Half molecule, half atom: a lower bound for (d, d, p̄)

With rounded mass ratios and Coulomb forces alone, (d, d, p̄) has masses 2, 2 and 1 and charges 1, 1 and −1. In the 3D continuum (ħ = 1),
H = p₁²/4 + p₂²/4 + p₃²/2 + 1/r₁₂ − 1/r₁₃ − 1/r₂₃.
E is the bottom of the spectrum at zero total momentum, with no exchange symmetry imposed.

Final and intermediate bounds are rounded outwards (lower ones down, upper ones up), with their coefficients and those of P rounded in the safe direction. Gaps come from the printed bounds.

1. The split. H is the sum of a molecule with 1 and 2 fixed and an atom with 3 fixed, so E is at least the sum of their lowest energies:
H′ = p₃²/2 + 0.66(1.05/r₁₂ − 1/r₁₃ − 1/r₂₃),
H″ = p₁²/4 + p₂²/4 + 0.307/r₁₂ − 0.34/r₁₃ − 0.34/r₂₃.
By scaling, H′ is at least 0.66² times the least value of ε + 1.05/R, where ε is the lowest level of h = −∇²/2 − 1/r₁ − 1/r₂ with centres R apart.

2. The molecule at a few distances. Put ξ = (r₁ + r₂)/R, η = (r₂ − r₁)/R, x = η² and ψ = (ξ + c)^σ·e^(−pξ)P(x), with σ = 2R/(2p) − 1. Then hψ/ψ + 2p²/R² = (GP/P − f)/(2r₁r₂), where y = 1/(ξ + c),
f = σ[2pc + σ + 1 − 2(p(c² − 1) + cσ)y + (σ − 1)(c² − 1)y²] and GP = (1 − x)(p²P − 2P′ − 4xP″) + 4xP′.
By Barta's inequality, P > 0 and GP ≥ P·max f prove that h is at least −2p²/R². P comes from the power series, and a polynomial is nonnegative on [0, 1] if its coefficients' running sums are.
R = 1.1, p = 0.928: σ = 2.2/1.856 − 1 ≈ 0.18534, and c = 0.92 gives f ≤ 0.5362 − 0.0103y + 0.0232y² ≤ 0.5372 for 0 < y ≤ 1/1.92. P = 1 + 0.16x has GP − 0.5372P = 0.003984 + 0.15065344x − 0.13778944x² ≥ 0. So R²ε ≥ −1.722368.
R = 2.3, p = 1.66: σ = 4.6/3.32 − 1 ≈ 0.38554, and c = 0.9 gives f ≤ 1.687 − 0.024y + 0.046y² ≤ 1.688 for 0 < y ≤ 1/1.9. P = 1 + 0.53x + 0.08x² has GP − 1.688P = 0.0076 + 0.030228x + 0.22494x² − 0.220448x³ ≥ 0. So R²ε ≥ −5.5112.
R = 4.4, p = 2.73: σ = 8.8/5.46 − 1 ≈ 0.61172, and c = 0.9 gives f ≤ 3.992 − 0.038y + 0.046y² ≤ 3.992 for 0 < y ≤ 1/1.9. P = 1 + 1.73x + 0.74x² + 0.15x³ has GP − 3.992P = 0.0009 + 0.034457x − 0.032451x² + 1.303989x³ − 1.117935x⁴ ≥ 0. So R²ε ≥ −14.9058.
R = 8.8, p = 4.89: σ = 17.6/9.78 − 1 ≈ 0.79959, and c = 0.9 gives f ≤ 8.477 + 0.335y + 0.031y² ≤ 8.662 for 0 < y ≤ 1/1.9. P = 1 + 7.625x + 11.51x² + 7.446x³ + 2.697x⁴ + 0.636x⁵ has GP − 8.662P = 0.0001 − 0.0000875x + 0.0188885x² + 0.0239736x³ + 0.0240231x⁴ + 15.1681299x⁵ − 15.2080956x⁶ ≥ 0. So R²ε ≥ −47.8242.

3. Between them. R²ε is concave, since in units of R the operator R²h is linear in R. So it lies above its chords, and for U = ε + 1.05/R:
R ≤ 0.75: the united atom gives R²ε ≥ −2R², and U ≥ −0.6.
0.75 to 1.1: R²ε ≥ 0.155 − 1.707R, so U ≥ 0.155/R² − 0.657/R ≥ −0.601, with the minimum at R = 0.75.
1.1 to 2.3: R²ε ≥ 1.751 − 3.158R, so U ≥ 1.751/R² − 2.108/R ≥ −0.635, with the minimum at R ≈ 1.66.
2.3 to 4.4: R²ε ≥ 4.779 − 4.474R, so U ≥ 4.779/R² − 3.424/R ≥ −0.614, with the minimum at R ≈ 2.79.
4.4 to 8.8: R²ε ≥ 18.015 − 7.482R, so U ≥ 18.015/R² − 6.432/R ≥ −0.575, with the minimum at R ≈ 5.60.
R ≥ 8.8: ε rises with R (Lieb and Simon), so U ≥ −47.8242/8.8² ≥ −0.618.
So H′ ≥ −0.66²·0.635 ≥ −0.2767.

4. The atom. Without 0.307/r₁₂ the ground state is exp(−0.68r₁₃ − 0.68r₂₃), at −0.1156 − 0.1156 = −0.2312, and the next level is 0.0867 higher. The bare ground state has ⟨r₁₂⟩ = 35/(16·0.68) = 875/272, so by Cauchy–Schwarz 0.307/r₁₂ is at least 0.307/(875/272) times its projector. That lifts this one state and leaves the next level where it is.
H″ ≥ −0.2312 + min(0.307/(875/272), 0.0867) = −0.1445. Together, E ≥ −0.2767 − 0.1445 = −0.4212.

5. Bazley's bound on the whole of H. With p₃² dropped, the bare state exp(−2r₁₃ − 2r₂₃) has ⟨r₁₂⟩ = 35/32, and the same projection gives E ≥ −2 + min(1/(35/32), 3/4) = −1.25.

6. A trial state. Any state's mean energy bounds E from above. Put r₁₂ = x + y, r₁₃ = x + z, r₂₃ = y + z, with volume r₁₂r₁₃r₂₃ dx dy dz. For the weight exp(−αx − βy − γz), let Π = αβγ. In units of 1/Π³, the overlap (the integral of 1) is 2(α + β + γ)(αβ + αγ + βγ) − 4Π, and the integral of 1/r₁₂ is 2α²β² + (α + β + γ)Π. By parts, ψ = e^(−F) has ⟨p²⟩ = ⟨∇²F⟩/2. Between two exponentials with exponents a, b and a′, b′ at a particle, its p² gives (a + b)(a′ + b′) − (ab′ + a′b)(1 − cos θ), with θ the angle there, and the integral of 1 − cos θ₁ is 4α²(β + γ). Take ψ = φ + χ, with φ = exp(−4r₁₃ − r₂₃) and χ = exp(−r₁₃ − 4r₂₃).
φ² has (α, β, γ) = (8, 2, 10), Π = 160 and overlap 2·20·116 − 4·160 = 4000. 1/r₁₂ gives 2·16² + 3200 = 3712, 1/r₁₃ gives 2·80² + 3200 = 16000 and 1/r₂₃ gives 2·20² + 3200 = 4000.
Then p₁² gives 4·16000 = 64000, p₂² gives 4000 and p₃² gives 4·16000 + 4000 = 68000. The kinetic energy is (1/4)·64000 + (1/4)·4000 + (1/2)·68000 = 51000 and the net attraction is −3712 + 16000 + 4000 = 16288.
φχ has (α, β, γ) = (5, 5, 10), Π = 250 and overlap 2·20·125 − 4·250 = 4000. 1/r₁₂ gives 2·25² + 5000 = 6250, 1/r₁₃ gives 2·50² + 5000 = 10000 and 1/r₂₃ gives 2·50² + 5000 = 10000. The three 1 − cos θ give 1500, 1500 and 4000.
Then p₁² gives 4·4000 = 16000, p₂² gives 4·4000 = 16000 and p₃² gives 25·4000 − 17·4000 = 32000. The kinetic energy is (1/4)·16000 + (1/4)·16000 + (1/2)·32000 = 24000 and the net attraction is −6250 + 10000 + 10000 = 13750.
χ² mirrors φ², so φχ counts with the relative weight (16/25)³ = 0.262144. The sums are about 5048.58 for the norm, 57291.5 for the kinetic energy and 19892.5 for the attraction.
Multiplying the exponents by λ gives ⟨H⟩ ≤ 11.349λ² − 3.9402λ. At λ ≈ 0.1736, E ≤ −3.9402²/(4·11.349) ≤ −0.3419.

Result: −0.4212 ≤ E ≤ −0.3419. Relative to the trial state's total binding, 0.3419, the gaps are 23.2% (molecule plus atom) and 266% (Bazley). A large basis gives −0.3527 (uncertified), 0.0685 above the lower bound and 0.0108 below the upper.